A gap by homotopy, when a simple bound is too crude: 6 electrons in 5 orbitals of sulfine

Sulfine (CH₂OS, SMILES C=S=O). Bond lengths in Å: C–S 1.63; S–O 1.46. We keep 6 electrons in 5 delocalized RHF/def2-SVP orbitals, named by their main parts, and freeze the other 26. Filled in the mean field: 1 = σ(S–O), 2 = p(O) + π(C–S), 3 = p(O) − π(C–S). Empty: 4 = π*(C–S–O), 5 = σ*(S–O).
H = Σ h_pq E_pq + ½ Σ (pq|rs) (E_pq E_rs − δ_qr E_ps), where E_pq = a†_p↑ a_q↑ + a†_p↓ a_q↓. It is defined by these rounded integrals, in millihartree, with h_pq = h_qp and (pq|rs) = (qp|rs) = (rs|pq). Any others are small, and are set to zero.
h11 = −3737, h22 = −2681, h33 = −2178, h44 = −1902, h55 = −2285, h15 = 298, h23 = −357, h24 = −37, h34 = −341
(11|11) = 830, (11|22) = 533, (11|33) = 404, (11|44) = 366, (11|55) = 632, (22|22) = 459, (22|33) = 378, (22|44) = 355, (22|55) = 465, (33|33) = 386, (33|44) = 374, (33|55) = 375, (44|44) = 409, (44|55) = 358, (55|55) = 550
(12|12) = 54, (13|13) = 19, (14|14) = 9, (15|15) = 147, (23|23) = 122, (24|24) = 70, (25|25) = 26, (34|34) = 114, (35|35) = 13, (45|45) = 17
(11|15) = −119, (11|23) = 137, (11|24) = 17, (11|34) = 115, (22|15) = −54, (22|23) = 85, (22|24) = 9, (22|34) = 85, (33|15) = −41, (33|23) = 25, (33|24) = 35, (44|15) = 10, (44|23) = −28, (44|24) = −1, (44|34) = −32, (55|15) = −77, (55|23) = 86, (55|24) = 1, (55|34) = 94
(12|13) = 27, (12|14) = 1, (12|25) = 1, (12|35) = −19, (12|45) = −25, (13|14) = 7, (13|25) = −11, (13|35) = −11, (13|45) = −10, (14|25) = −15, (14|35) = −4, (14|45) = 3, (15|23) = −90, (15|24) = −66, (15|34) = −38, (23|24) = 53, (23|34) = 75, (24|34) = −15, (25|35) = 7, (25|45) = −5, (35|45) = 10

The aim is a proved window on the lowest singlet level of one symmetry, starting from an operator below H whose levels can be written down. The exact low levels and their states were computed first, by diagonalization. No proof relies on them, but they were used to pose the problem, and help to choose the symmetry, where to start, which bounds to try or keep and when to stop. A ket such as |22ud0⟩ is the normalized, spin-adapted configuration with those occupations n1, n2, …, where u and d are single electrons that raise and lower the running spin by ½ (Condon–Shortley phases, creators in orbital order). Numbers are shown rounded, so 0.00 need not be exactly zero, and bounds are rounded outwards. Any number whose inputs aren't all shown comes from unrounded values, and a list of the lowest or largest may stop within a tie.

Setting up
Every term of H conserves the parity of n1 + n5. E₁ ≤ E₂ ≤ … are the levels of H on the 28 singlet configurations of 6 electrons with n1 + n5 even.
Measure energies from ⟨22200|H|22200⟩ = 2h11 + 2h22 + 2h33 + (11|11) + (22|22) + (33|33) + 4(11|22) + 4(11|33) + 4(22|33) − 2(12|12) − 2(13|13) − 2(23|23) = −2·3737 − 2·2681 − 2·2178 + 830 + 459 + 386 + 4·533 + 4·404 + 4·378 − 2·54 − 2·19 − 2·122 = −10647. The mean field of |22200⟩, F_pq = h_pq + Σ_r n_r [(pq|rr) − ½(pr|rq)], has F11 = −1106, F22 = −576, F33 = −369, F44 = 95 and F55 = 473, with the rest at most 1 in size.
The lowest diagonal energies:
  |22200⟩ at 0
  ⟨22ud0|H|22ud0⟩ = F44 − F33 − (33|44) + 2(34|34) = 95 + 369 − 374 + 2·114 = 318
  ⟨22020|H|22020⟩ = 2F44 − 2F33 + (33|33) + (44|44) − 4(33|44) + 2(34|34) = 2·95 + 2·369 + 386 + 409 − 4·374 + 2·114 = 455
  |2u2d0⟩ at 456

A trial state for E₁
Let ψ be the normalized lowest state in a trial space of selected configurations, with the mean μ (an upper bound), the residual r = (H − μ)ψ and the variance σ² = |r|². Select |22200⟩. Then μ = 0.0 and σ² = 60600. Adding a configuration f, with residual r and Δ = H_ff − μ, should lower μ by the second-order gain √(Δ²/4 + r²) − Δ/2 ≈ r²/Δ. Each addition cancels its share of σ², but brings new residuals.
Candidates to add:
  |22020⟩: r = 114, Δ = 455, gain 27, share 21%
  |20220⟩: r = 70, Δ = 930, gain 5.2, share 8%
  |u2udd⟩: r = −59, Δ = 1446.5, gain 2.4, share 6%
  |uu2dd⟩: r = −88.3, Δ = 1630, gain 4.8, share 13%
  |ud2ud⟩: r = 81, Δ = 1520, gain 4.3, share 11%
  |02202⟩ (σ² → σ*²): r = 147, Δ = 2304, gain 9.3, share 36%
Add all but |20220⟩ and |u2udd⟩, the best four of these for μ. Then μ = −42.66 and σ² = 13100. Choosing by gain gives μ = −40.8, σ² = 17100. If the first level is E and the second is at least β > μ, then ⟨(H − E)(H − β)⟩ ≥ 0 gives Temple's bound E ≥ μ − σ²/(β − μ), whose last term is the loss.

Dropping every square
For any occupations ν, put ρ_pp = n_p − ν_p and, for p < q, ρ_pq = E_pq + E_qp. With a and b running over these pairs, H = c + Σ u_a ρ_a + W, where W = ½ Σ (a|b) ρ_a ρ_b and u_pq = h_pq + Σ_r [ν_r (pq|rr) − ½(pr|rq)]. Any part of W with a positive definite matrix is a sum of squares and can be dropped, as in Onsager's argument.
Take ν from |22200⟩, so that u_pq = F_pq + ½ Σ_r (ν_r − 1)(pr|rq):
  u11 = −1106 + ½(830 + 54 + 19 − 9 − 147) = −732.5
  u22 = −576 + ½(54 + 459 + 122 − 70 − 26) = −306.5
  u33 = −369 + ½(19 + 122 + 386 − 114 − 13) = −169
  u44 = 95 + ½(9 + 70 + 114 − 409 − 17) = −21.5
  u55 = 473 + ½(147 + 26 + 13 − 17 − 550) = 282.5
  u15 = −1 + ½(−119 + 1 − 11 − 3 + 77) = −28.5
  u23 = 0 + ½(27 + 85 + 25 + 15 − 7) = 72.5
  u24 = 0 + ½(1 + 9 + 75 + 1 + 5) = 45.5
  u34 = −1 + ½(7 + 53 + 32 − 10) = 40
There W has the mean ½ Σ (pq|pq)⟨ρ_pq²⟩ = 9 + 147 + 70 + 26 + 114 + 13 = 379, so c = −379. The rounded matrix (a|b) is positive definite, by an exact check, once 0.5 is added to each (pq|pq) with p < q. As ρ_pq² ≤ 4, this shows that W ≥ −½·0.5·4·10 = −10. That leaves the one-electron operator 2027 + Σ u_pq E_pq. Rotating the orbitals within each symmetry to diagonalize u turns its diagonal into −733.3, −339.9, −159.0, 1.9 and 283.3. The lowest fillings in this sector:
  22200, one singlet: 2027 − 2·733.3 − 2·339.9 − 2·159.0 = −437.4
  22110, one singlet: −437.4 + 159.0 + 1.9 = −276.5
  22020, one singlet: −437.4 + 2·159.0 + 2·1.9 = −115.6
  21210, one singlet: −437.4 + 339.9 + 1.9 = −95.6
  21120, one singlet: −437.4 + 339.9 + 159.0 + 2·1.9 = 65.3
  20220, one singlet: −437.4 + 2·339.9 + 2·1.9 = 246.2
  22002, one singlet: −437.4 + 2·159.0 + 2·283.3 = 447.2
So E₁ ≥ −438, E₂ ≥ −277, E₅ ≥ 65 and E₆ ≥ 246. With β = −277, which isn't above μ, there's no bound yet.

Putting the squares back gradually
Call that one-electron operator B. As V = H − B ≥ 0, every level of H(s) = B + sV rises with s. So start from a level of B that is high enough, and raise s, so that the level below rises towards it. A lower bound on that level there holds for all larger s, which leaves one level fewer to follow (Goerisch's and Plum's homotopy).
The eigenvalues θ₁ ≤ θ₂ ≤ … of H in a trial space of selected configurations (Ritz values) bound the levels from above. Their unit vectors φ_k, with the largest coefficient positive, have residuals r_k = (H − θ_k)φ_k outside that space. Lehmann's bound is Temple's for m states at once. If level m + 1 is at least β > θ_m, then levels 1 to m are at least the eigenvalues, in order, of the matrix L_kl = θ_k δ_kl − r_k·r_l/√((β − θ_k)(β − θ_l)). For every s, select the 24 configurations with at most three electrons moved from |22200⟩. Each bound is L's top eigenvalue. At each stage, scan all the remaining s up to 1, in steps of 0.02, and take the one with the highest bound plus 15s, which favours long steps. The rows show that s, up to two others near it and the one nearest the estimate. The homotopy was run from each of B's levels 3 to 8, in each of two trial spaces. The run below was picked, among those of at most four stages that raise s at least twice, for a wide gap at a low cost. A run with more stages reached β = 34 (computed).
At s = 0, θ₅ = 65 belongs to 0.69|2ud20⟩ + 0.46|22020⟩ + …, in which ⟨V⟩ = 578. So it should reach β = 246 near s = 181/578 = 0.31. From the scan:
  s = 0.16: θ₅ = 163.8, L55 = 163.75 − 475/82.25 = 157.97, level 5 ≥ 157
  s = 0.22: θ₅ = 204.3, L55 = 204.33 − 874/41.7 = 183.4, level 5 ≥ 183
  s = 0.24: θ₅ = 218.3, L55 = 218.3 − 1020/27.7 = 181.5, level 5 ≥ 181
  s = 0.32: θ₅ = 275.6, too far
Take s = 0.22, so E₅ ≥ 183.
At s = 0.22, θ₄ = 56 belongs to 0.71|2u2d0⟩ − 0.56|22020⟩ + …, in which ⟨V⟩ = 678. So it should reach β = 183 near s = 0.22 + 127/678 = 0.41. From the scan:
  s = 0.24: θ₄ = 69.8, L44 = 69.8 − 383/113 = 66.4, level 4 ≥ 66
  s = 0.32: θ₄ = 120.7, L44 = 120.7 − 780/62.3 = 108.2, the other entries lift the top eigenvalue to 109.3, level 4 ≥ 109
  s = 0.36: θ₄ = 144.6, L44 = 144.6 − 1070/38.4 = 116.7, the other entries lift the top eigenvalue to 119.9, level 4 ≥ 119
  s = 0.4: θ₄ = 167.6, L44 = 167.6 − 1433/15.4 = 74.5, the other entries lift the top eigenvalue to 98.8, level 4 ≥ 98
Take s = 0.36, so E₄ ≥ 119.
At s = 0.36, θ₃ = 52 belongs to 0.69|22020⟩ + 0.66|2u2d0⟩ + …, in which ⟨V⟩ = 433. So it should reach β = 119 near s = 0.36 + 67/433 = 0.51. From the scan:
  s = 0.36: θ₃ = 52.2, L33 = 52.2 − 1390/66.8 = 31.4, level 3 ≥ 31
  s = 0.4: θ₃ = 69.5, L33 = 69.5 − 1626/49.5 = 36.7, level 3 ≥ 36
  s = 0.52: θ₃ = 121.0, too far
Take s = 0.4, so E₃ ≥ 36.
At s = 0.4, θ₂ = −32 belongs to 0.94|22ud0⟩ + 0.24|2u2d0⟩ + …, in which ⟨V⟩ = 520. So it should reach β = 36 near s = 0.4 + 68/520 = 0.53. From the scan:
  s = 0.46: θ₂ = −1.1, L22 = −1.1 − 197/37.1 = −6.4, level 2 ≥ −7
  s = 0.5: θ₂ = 18.8, L22 = 18.8 − 284.7/17.2 = 2.25, level 2 ≥ 2
  s = 0.52: θ₂ = 28.6, L22 = 28.6 − 339/7.40 = −17.2, level 2 ≥ −18
  s = 0.54: θ₂ = 38.3, too far
Take s = 0.5, so E₂ ≥ 2.

Closing the window on E₁
With β = 2, E₁ ≥ −42.66 − 13100/44.7 = −336. From here, aim for a window of at most 2 on E₁.

Improving the trial state for E₁
The largest |r| are 44 on |2ud20⟩, 40 on |uud2d⟩ and 39 on |02022⟩. Totals above each cut:
  above 30: eight configurations, gain 7.9, share 82%
  above 10: 14 configurations, gain 11, share 98%
  above 5: 19 configurations, gain 11, share 99.93%
This step's goal is to bring the window on E₁ below 1.8. Of the cuts on |r| that were tried (30, 20, 10 and 5), take the highest that meets the goal. Add all above 5, and then any whose new residuals are above it, which takes the trial space from five to 26 configurations. Then μ = −53.593 and σ² = 7.61. So E₁ ≥ −53.5926 − 7.61/55.6 = −53.730.

Result
So E₁ lies in [−53.73, −53.592], a window of 0.138. Diagonalization gives E₁ = −53.5976 and E₂ = 236 (computed).

A second case: 6 electrons in a triplet, with the same Hamiltonian

The aim is a proved window on the lowest triplet level of one symmetry, starting from an operator below H whose levels can be written down. Again the exact levels and states were used to pose the problem, and help to choose the symmetry, where to start, which bounds to try or keep and when to stop.

Setting up
Every term of H conserves the parity of n1 + n5. E₁ ≤ E₂ ≤ … are the levels of H on the 21 triplet configurations of 6 electrons with n1 + n5 even.
Measure energies from ⟨22uu0|H|22uu0⟩ = −10557. The mean field of |22uu0⟩ has F11 = −1139, F22 = −573, F33 = −245, F44 = −17.5, F55 = 454, F15 = 43, F23 = −33 and F34 = −17, with the rest at most 2 in size.
The lowest diagonal energies:
  |22uu0⟩ at 0
  ⟨2u2u0|H|2u2u0⟩ = F33 − F22 + ½(33|33) − (22|33) + ½(23|23) − ½(24|24) + ½(34|34) = −245 + 573 + ½·386 − 378 + ½·122 − ½·70 + ½·114 = 226
  ⟨2uu20|H|2uu20⟩ = F44 − F22 + ½(44|44) − (22|44) − ½(23|23) + ½(24|24) + ½(34|34) = −17.5 + 573 + ½·409 − 355 − ½·122 + ½·70 + ½·114 = 436
  |u220u⟩ at 857, |2uu02⟩ at 966

A trial state for E₁
Select |22uu0⟩. Then μ = 0.0 and σ² = 50300.
Candidates to add:
  |2u2u0⟩: r = 28, Δ = 226, gain 3.4, share 2%
  |2uu20⟩: r = 39, Δ = 436, gain 3.5, share 3%
  |uu2ud⟩: r = 91.2, Δ = 1415, gain 5.9, share 17%
  |ud2uu⟩: r = 71, Δ = 1396, gain 3.6, share 10%
  |uuu2d⟩: r = −59, Δ = 1631, gain 2.1, share 7%
  |udu2u⟩: r = −57, Δ = 1648, gain 2.0, share 6.5%
  |02uu2⟩ (σ² → σ*²): r = 147, Δ = 2332, gain 9.2, share 43%
Add all but |2u2u0⟩ and |udu2u⟩, the best five of these for μ. Then μ = −22.77 and σ² = 9770. Choosing by gain gives μ = −21.1, σ² = 14300. Choosing by share gives μ = −21.2, σ² = 6960.

Dropping every square
Take ν from |22uu0⟩, so that u_pq = F_pq + ½ Σ_r (ν_r − 1)(pr|rq):
  u11 = −1139 + ½(830 + 54 − 147) = −770.5
  u22 = −573 + ½(54 + 459 − 26) = −329.5
  u33 = −245 + ½(19 + 122 − 13) = −181
  u44 = −17.5 + ½(9 + 70 − 17) = 13.5
  u55 = 454 + ½(147 + 26 − 550) = 265.5
  u15 = 43 + ½(−119 + 1 + 77) = 22.5
  u23 = −33 + ½(27 + 85 − 7) = 19.5
  u34 = −17 + ½(7 + 53 − 10) = 8
  u24 = 9.5
There W has the mean ½ Σ (pq|pq)⟨ρ_pq²⟩ = ½·19 + ½·9 + 147 + ½·122 + ½·70 + 26 + ½·13 + ½·17 = 298, so c = −298. The rounded matrix (a|b) is positive definite, by an exact check, once 0.5 is added to each (pq|pq) with p < q. As ρ_pq² ≤ 4, this shows that W ≥ −½·0.5·4·10 = −10. That leaves the one-electron operator 2059.5 + Σ u_pq E_pq. Rotating the orbitals within each symmetry to diagonalize u turns its diagonal into −771.0, −332.2, −178.9, 14.1 and 266.0. The lowest fillings in this sector:
  22110, one triplet: 2059.5 − 2·771.0 − 2·332.2 − 178.9 + 14.1 = −311.7
  21210, one triplet: −311.7 + 332.2 − 178.9 = −158.4
  21120, one triplet: −311.7 + 332.22 + 14.14 = 34.7
  12201, one triplet: −311.7 + 771.0 − 178.92 − 14.14 + 266.0 = 532.2
  21102, one triplet: −311.7 + 332.2 − 14.1 + 2·266.0 = 538.4
  12111, three triplets: −311.7 + 771.0 + 266.0 = 725.3
  21012, one triplet: −311.7 + 332.2 + 178.9 + 2·266.0 = 731.4
So E₁ ≥ −312, E₂ ≥ −159, E₅ ≥ 538 and E₆ ≥ 725. With β = −159, which isn't above μ, there's no bound yet.

Putting the squares back gradually
For every s, select the 18 configurations with at most two electrons moved from |22uu0⟩. The homotopy was run from each of B's levels 3 to 8. The run below was picked, among those of at most four stages that raise s at least twice, for a wide gap at a low cost.
At s = 0, θ₅ = 538 belongs to 1.00|2uu02⟩ − 0.04|2u0u2⟩ + …, in which ⟨V⟩ = 422. So it should reach β = 725 near s = 187/422 = 0.44. From the scan:
  s = 0.38: θ₅ = 693.0, L55 = 693.0 − 77.3/32.0 = 690.6, level 5 ≥ 690
  s = 0.44: θ₅ = 716.4, L55 = 716.36 − 117.3/8.64 = 702.8, level 5 ≥ 702
  s = 0.48: θ₅ = 731.8, too far
Take s = 0.44, so E₅ ≥ 702.
At s = 0.44, θ₄ = 669 belongs to 0.99|u220u⟩ − 0.12|u202u⟩ + …, in which ⟨V⟩ = 293. So it should reach β = 702 near s = 0.44 + 33/293 = 0.55. From the scan:
  s = 0.44: θ₄ = 669.0, L44 = 669.05 − 682/32.95 = 648.35, level 4 ≥ 648
  s = 0.56: θ₄ = 703.8, too far
Take s = 0.44, so E₄ ≥ 648.
At s = 0.44, θ₃ = 207 belongs to 0.99|2uu20⟩ + 0.11|2u2u0⟩ + …, in which ⟨V⟩ = 396. So it should reach β = 648 near s = 0.44 + 441/396 = 1.55. From the scan:
  s = 0.88: θ₃ = 383.6, L33 = 383.6 − 10370/264.4 = 344.4, level 3 ≥ 344
  s = 0.98: θ₃ = 424.1, L33 = 424.14 − 12470/223.9 = 368.45, level 3 ≥ 368
  s = 1: θ₃ = 432.3, L33 = 432.3 − 12900/215.7 = 372.5, level 3 ≥ 372
Take s = 1, so E₃ ≥ 372.
At s = 1, θ₂ = 186 belongs to 0.95|2u2u0⟩ − 0.28|2uu20⟩ + …, in which ⟨V⟩ = 311. So it should reach β = 372 near s = 1 + 186/311 = 1.60. From the scan:
  s = 1: θ₂ = 185.9, L22 = 185.9 − 15500/186 = 102.6, the other entries lift the top eigenvalue to 103.4, level 2 ≥ 103
Take s = 1, so E₂ ≥ 103.

Closing the window on E₁
With β = 103, E₁ ≥ −22.77 − 9770/126 = −101. From here, aim for a window of at most 2 on E₁.

Improving the trial state for E₁
The largest |r| are 64 on |udu2u⟩, 41 on |u2uud⟩ and 38 on |u2duu⟩. Totals above each cut:
  above 20: five configurations, gain 6.0, share 86%
  above 10: nine configurations, gain 7.7, share 97%
  above 5: 14 configurations, gain 8.0, share 99.991%
This step's goal is to bring the window on E₁ below 1.8. Of the cuts on |r| that were tried (50, 30, 20, 10 and 5), take the highest that meets the goal. Add all above 10, which takes the trial space from six to 15 configurations. Then μ = −30.14 and σ² = 196. So E₁ ≥ −30.136 − 196.4/133 = −31.62.

Result
So E₁ lies in [−31.62, −30.13], a window of 1.49. Diagonalization gives E₁ = −30.322 and E₂ = 179 (computed).